A moment hierarchy for spins 1 on a centred wheel with 10 spokes

All 11 sites have spin s = 1. H = Σ J Sᵢ·Sⱼ over 20 bonds:
J = 1 on the path 1–2–…–11, 1–10, 1–11, 2–11, 3–11, 4–11, 5–11, 6–11, 7–11, 8–11, 9–11
It has 177,147 states and 20 site symmetries. Enclose its ground-state energy E₀.

Bounds are rounded outwards (lower ones down, upper ones up). Gaps and percentages come from the printed bounds.

Luttinger–Tisza. As a matrix, J + diag(μ) ⪰ 0 for μ = 2 on {1…10} and 2.5 on {11}. Then H + ½Σ μSᵢ² is a sum of squares, and E₀ ≥ −½Σ μ s(s+1) = −½(10×2×2 + 2.5×2) ≥ −22.500. With s² instead, unentangled states have ⟨H⟩ ≥ −11.250.

Or split H into solvable pieces and their symmetry images, and add up the minima. S(A) sums the spins on the sites A:
  0.25 S₁·S(2,10) ≥ −0.25×1×(2 + 1) = −0.75 [10 images]
  0.25 S(1,2,11)² ≥ 0 [10 images]
Pairs in several pieces get their full J: 0.5 + 2×0.25 = 1 on 1–2; 2×0.5 = 1 on 1–11 (and pairs equivalent by symmetry). Subtract the squares' s(s+1) terms, 7.5×2 = 15. So E₀ ≥ −10×0.75 − 15 = −22.5. Luttinger–Tisza's optimum would make 0.25 S₁·S(2,10) ≈ −0.87, below its minimum.

From above, couple spins of sizes a and b to c (a ⊗ b → c), step by step. In a coupled state Sᵢ acts as gᵢS(A) (projection theorem), with g = 1 at first. Joining A to B adds the energy K times the product S(A)·S(B), where K = Σ J gᵢgⱼ over the bonds between them:
  Align S(1,9) to 2: g = 1/2.
  Align S(3,5) to 2: g = 1/2.
  Align S(6,8) to 2: g = 1/2.
  S(6,8) with S₇, 2 ⊗ 1 → 1: product (2 − 6 − 2)/2 = −3, K = 2×1×(1/2) = 1, energy −3; g scales by (6 − 3)/2 = 3/2 and −1/2.
  S₂ with S(6,7,8), 1 ⊗ 1 → 2: product (6 − 2 − 2)/2 = 1, K = 0, energy 0; g scales by 1/2 and 1/2.
  S(3,5) with S₄, 2 ⊗ 1 → 1: product (2 − 6 − 2)/2 = −3, K = 2×1×(1/2) = 1, energy −3; g scales by (6 − 3)/2 = 3/2 and −1/2.
  S(1,9) with S₁₀, 2 ⊗ 1 → 1: product (2 − 6 − 2)/2 = −3, K = 2×1×(1/2) = 1, energy −3; g scales by (6 − 3)/2 = 3/2 and −1/2.
  S(1,9,10) with S(3,4,5), 1 ⊗ 1 → 2: product (6 − 2 − 2)/2 = 1, K = 0, energy 0; g scales by 1/2 and 1/2.
  S(2,6,7,8) with S₁₁, 2 ⊗ 1 → 2: product (6 − 6 − 2)/2 = −1, K = 1×(1/2) + 2×1×(3/8) + 1×(−1/4) = 1, energy −1; g scales by (6 − 1)/6 = 5/6 and 1/6.
  S(1,3,4,5,9,10) with S(2,6,7,8,11), 2 ⊗ 2 → 0: product (0 − 6 − 6)/2 = −6, K = 2×1×(3/8)×(5/12) + 4×1×(1/6)×(3/8) + 2×1×(−1/4)×(1/6) + 2×1×(5/16)×(3/8) = 137/192, energy −137/32.
So E₀ ≤ −3×3 − 1 − 137/32 = −457/32, with S = 0.

Matrix-product states of spin 1 keeping 10, 30, 100 and 141 multiplets (0.9 s) certify E₀ ≤ −15.466, −15.594, −15.597 and −15.597. From below, minimize ⟨H⟩ over moments that obey ⟨O†O⟩ ≥ 0 for O in a growing span of operators, and two commutator conditions that any ground state meets. Quadratics are Sᵢ·Sⱼ, Sᵢ×Sⱼ and the symmetric traceless tensors SᵢᵃSⱼᵇ (also with i = j). Gaps are relative to the best trial energy, −15.597:
  the identity and the 11 spins, which is Luttinger–Tisza with the best μ (6 moments, <0.1 s): E₀ ≥ −22.500, gap 44%
  + quadratics on the 20 bonds (50 moments, <0.1 s): E₀ ≥ −16.668, gap 6.9%
  + quadratics on all 55 pairs (108 moments, 0.1 s): E₀ ≥ −15.986, gap 2.5%
  + ⟨[H, Sᵢ·Sⱼ×Sₖ]⟩ = 0 (108 moments, 0.1 s): E₀ ≥ −15.980, gap 2.5%
  + ⟨[O†, [H, O]]⟩ ≥ 0 (108 moments, 0.3 s): E₀ ≥ −15.909, gap 2.0%
  + Sᵢ(Sⱼ·Sₖ) and Sᵢ·Sⱼ×Sₖ on connected sites (560 moments, 0.7 s): E₀ ≥ −15.723, gap 0.81%
So −1.4294 ≤ E₀/11 ≤ −1.4179. Entanglement gains at least −11.25 + 15.597 = 4.347, and the enclosure's width, 0.126, is 2.9% of that.

The quadratics gain 6.514 in reaching −15.986. That bound falls to −16.610 (10% of the gain lost) without Sᵢ·Sⱼ, falls to −19.177 (49% of the gain lost) without Sᵢ×Sⱼ and falls to −16.000 (under 1% of the gain lost) without the tensors.

Uncertified mean ⟨Sᵢ·Sⱼ⟩ in the last relaxation (trial state in brackets):
  distance 1: −1.312 (−1.260) on 10 pairs like 1–2, −0.260 (−0.300) on 10 pairs like 1–11
  distance 2: 0.810 (0.828) on 10 pairs like 1–3, −0.625 (−0.635) on 10 pairs like 1–4, 0.598 (0.642) on 10 pairs like 1–5, −0.526 (−0.551) on 5 pairs like 1–6
The pieces' gap of 44% arises as the trial state's unrounded correlations give 0.25 S₁·S(2,10) ≈ −0.63 against −0.75 and 0.25 S(1,2,11)² ≈ 0.57 against 0.

With ⟨H⟩ at most the trial energy, quadratics and commutators certify that in any ground state ⟨Sᵢ·Sⱼ⟩, averaged over the 10 pairs like 1–11, is in [−0.393, −0.176], out of [−2, 1]. Likewise S(S+1) ≤ 5.7, so the total spin is at most 1.